When does a Dirac level dive? Critical couplings of a uniform ball of charge in two dimensions

In the continuum in two dimensions (ħ = c = 1, unit mass), the radial Dirac equations are G′ + κG/r = (1 + E − V)F and F′ − κF/r = (1 − E + V)G. Here V = −ζf, with f = (3 − r²/0.01)/0.2 for r < 0.1 and 1/r beyond. For κ = −1/2, 1/2 and −3/2, bound the ζ at which the lowest level reaches the lower continuum, E = −1. Errors are relative to that ζ.

Bounds are rounded outwards (lower ones down, upper ones up). Errors come from the printed numbers.

At E = −1, eliminating F leaves the form ∫[(G′ + κG/r)²/(ζf) + (2 − ζf)G²] dr, which is positive until the level dives. Completing the square with any y(r) gives ζ ≥ inf L, where L = (2 + y′ − 2κy/r)/((1 + y²)f). Setting the form to zero for a trial G, with averages in G², gives ζ ≤ (1 + √(1 + PK))/P, with P = ⟨f⟩ and K = ⟨(G′/G + κ/r)²/f⟩. From a simple start, and with coefficients from convex optimization, each step adds the term that does best and can be rounded and proved in interval arithmetic, with near ties going to the shorter formula. A few of the others, picked by rank, are compared with it, using unrounded and uncertified optima. The tables give L at a few radii, the lower bound's error, and the time to round and prove it. Errors are measured from the middle of a validated node count's interval.

Take κ = −1/2.
1. With y = 0.8, L = (2 + 0.8/r)/(1.64f) ≥ 0.605, tightest at r ≈ 0.093.
2. Adding r/√(0.04 + r²) removes 85% of the error. That gain would be 97% as large with e^(−5r) and 53% with ln(1 + 2r). The constant drops out. With y = 1.33r/√(0.04 + r²), y′ + y/r = 6.65(2 + 25r²)/(1 + 25r²)^(3/2) and L ≥ 0.916, tightest at r ≈ 0.083 and 0.34.
A node count gives 0.9705 < ζ < 0.9706.
step | L(0.01) | L(0.06) | L(0.15) | L(0.4) | L(1) | error | time
1 | 3.344 | 0.708 | 0.671 | 0.976 | 1.707 | 38% | 20 ms
2 | 1.017 | 0.940 | 0.983 | 0.922 | 1.242 | 5.6% | 80 ms
G = √r e^(−4.3r) has P ≈ 6.36350 and K = ⟨4.3²/f⟩ ≈ 4.36919, so ζ ≤ 1.001 (3.1%).

Take κ = 1/2.
1. With y = −0.8, L = (2 + 0.8/r)/(1.64f) ≥ 0.6, tightest at r ≈ 0.093.
2. Adding r/(0.005 + r) removes 84% of the error. That gain would be 99.5% as large with 1/r. With y = −26 + 26.26r/(0.005 + r), y′ − y/r = 26/r − 26.26r/(0.005 + r)² and L ≥ 1.15, tightest at r ≈ 0.067 and 0.32.
3. Adding r e^(−5r) removes 67% of the error. That gain would be 74% as large with r/(0.04 + r²). With y = −26.5 + 27.16r/(0.005 + r) − 4r e^(−5r), y′ − y/r = 26.5/r − 27.16r/(0.005 + r)² + 20r e^(−5r) and L ≥ 1.22, tightest at r ≈ 0.086, 0.28 and 0.55.
A node count gives 1.2537 < ζ < 1.2538.
step | L(0.01) | L(0.053) | L(0.13) | L(0.34) | L(1) | error | time
1 | 3.34 | 0.77 | 0.65 | 0.90 | 1.71 | 52% | 20 ms
2 | 1.31 | 1.16 | 1.27 | 1.16 | 1.97 | 8.3% | 0.1 s
3 | 1.341 | 1.252 | 1.268 | 1.224 | 1.398 | 2.7% | 0.2 s
G = r^(3/2) e^(−7.3r) has P ≈ 4.71200 and K = ⟨(2/r − 7.3)²/f⟩ ≈ 5.78345, so ζ ≤ 1.341 (7.0%). G = r^(5/2) e^(−13r^(1/3)) has P ≈ 4.09698 and K = ⟨(3/r − 13/(3r^(2/3)))²/f⟩ ≈ 4.06069, so ζ ≤ 1.270 (1.3%).

Take κ = −3/2.
1. With y = 0.9, L = (2 + 2.7/r)/(1.81f) ≥ 1.6, tightest at r ≈ 0.098.
2. Adding r/(0.0025 + r²) removes 79% of the error. That gain would be 98% as large with r/√(0.04 + r²). With y = 1.53 − 0.102r/(0.0025 + r²), y′ + 3y/r = 4.59/r − 163.2(1 + 200r²)/(1 + 400r²)² and L ≥ 1.846, tightest at r ≈ 0.083 and 0.34.
3. Adding r/(0.05 + r) removes 45% of the error. That gain would be 99% as large with r/(0.0001 + r²). The constant drops out. With y = −0.04r/(0.0025 + r²) + 1.49r/(0.05 + r), y′ + 3y/r = −64(1 + 200r²)/(1 + 400r²)² + 119.2(1 + 15r)/(1 + 20r)² and L ≥ 1.876, tightest at r ≈ 0.092 and 0.31.
A node count gives 1.91312 < ζ < 1.91313.
step | L(0.04) | L(0.086) | L(0.17) | L(0.37) | L(0.9) | error | time
1 | 2.70 | 1.63 | 1.68 | 1.90 | 2.49 | 16% | 20 ms
2 | 2.007 | 1.849 | 1.911 | 1.848 | 2.049 | 3.5% | 0.1 s
3 | 1.931 | 1.881 | 1.915 | 1.881 | 2.098 | 1.9% | 0.1 s
G = r^(3/2) e^(−9.9r) has P ≈ 6.18672 and K = ⟨9.9²/f⟩ ≈ 19.9342, so ζ ≤ 1.964 (2.7%). G = r³ e^(−17r^(1/3)) has P ≈ 5.36611 and K = ⟨(1.5/r − 17/(3r^(2/3)))²/f⟩ ≈ 15.9624, so ζ ≤ 1.9212 (0.42%).

The local and trial bounds alone prove that κ = −1/2 dives before κ = 1/2, and prove that κ = 1/2 dives before κ = −3/2.